Relaxation rate of a birth–death process with pairwise autocatalysis

A count n = 0, 1, 2, … rises by one at rate b(n) = 1 + 6n + 0.2n(n − 1) (inflow + division + pairwise autocatalysis) and falls by one at rate d(n) = n(n + 6) + 16n²/(n² + 36) (recombination with an excess partner + sigmoidal predation). Bound the generator's gap Δ, with no cut-off on n.

Bounds are rounded outwards (lower ones down, upper ones up), and the constant B in Hardy's inequality is rounded up. Percentages come from the printed bounds.

For any observable f, the differences f(n+1) − f(n) decay under a tridiagonal matrix whose row n is −d(n), a(n) = b(n) + d(n+1), −b(n+1). Constants drop out, so its lowest level is Δ. A positive trial vector with successive ratios v(n) gives Chen's Barta-type bound Δ ≥ inf κ(n), κ = a(n) − d(n)/v(n−1) − b(n+1)v(n).
With v = 1, κ = (8n⁵ + 21n⁴ + 594n³ + 941n² + 16776n + 9540)/[5(n² + 36)(n² + 2n + 37)], and runs 53/37, 3.77, 5.8, 489/65, 9.03, 637/61, …. Its least value is at n = 0, so Δ ≥ 53/37.

From π(n+1)/π(n) = b(n)/d(n+1), the equilibrium π runs 0.8125, 0.1093, 0.0435, 0.0193, 0.0087, 0.0039, …, with median 0. Hardy's inequality gives Δ ≥ 1/(4B), where B is the largest product of a tail's probability and the resistance Σ1/(πb) between it and the median. From the unrounded π, the largest is 0.1875 × 1.231 for n ≥ 1. So Δ ≥ 1/(4 × 0.231) ≥ 1.08.

To force κ ≥ x, take p(n) = b(n+1)v(n) from the pivots p(n) = a(n) − x − b(n)d(n)/p(n−1). Long values of b, d and a are shown to five digits, but used unrounded:
n | b | d | a | p at x = 3.77, rounded down | at 3.78, up
0 | 1 | 0 | 312/37 | 4.662 | 4.653
1 | 7 | 275/37 | 24.6 | 9.67 | 9.639
2 | 13.4 | 17.6 | 43.6 | 15.44 | 15.36
3 | 20.2 | 30.2 | 4233/65 | 21.84 | 21.63
4 | 27.4 | 584/13 | 88.957 | 28.82 | 28.28
5 | 35 | 3755/61 | 115 | 36.47 | 35.04
6 | 43 | 80 | 12174/85 | 45.12 | 41.28
7 | 51.4 | 8519/85 | 173.64 | 55.69 | 45.07
8 | 60.2 | 122.24 | 13408/65 | 70.36 | 39.23
9 | 69.4 | 1899/13 | 20499/85 | – | −21.03
As p(8) ≥ b(9), continue with v = 1. Then κ(9 + j) − 3.77 ≥ (160j⁵ + 7243j⁴ + 142274j³ + 1478999j² + 8229564j + 19600056)/[100(j² + 20j + 136)(j² + 18j + 117)] ≥ 0, so Δ ≥ 3.77. The pivot −21.03 shows that a finite block has a level at or below 3.78, so Δ ≤ 3.78.

The same two tests, with x optimized:
pivots kept | tail v | Δ ≥ | Δ ≤ | width over the best upper bound | seconds
2 | 1 | 2.47 | 5.69 | 85% | 0.2
4 | 1 | 3.49 | 4.22 | 19% | 0.2
6 | 1 | 3.725 | 3.88 | 4.1% | 0.2
9 | 1 | 3.7710 | 3.7835 | 0.33% | 0.2
11 | 1 | 3.77350 | 3.7756 | 0.056% | 0.2
13 | 1 | 3.77385 | 3.77417 | 0.0085% | 0.2
15 | 1 | 3.77390 | 3.77395 | 0.0013% | 0.2

So 3.77390 ≤ Δ ≤ 3.77395, a width of 0.0013% of the upper bound. Hardy reaches 29% of that bound, and v = 1 reaches 38%. The test function n has ⟨b⟩/Var n ≈ 3.07/0.720, about 1.13 times that bound (uncertified).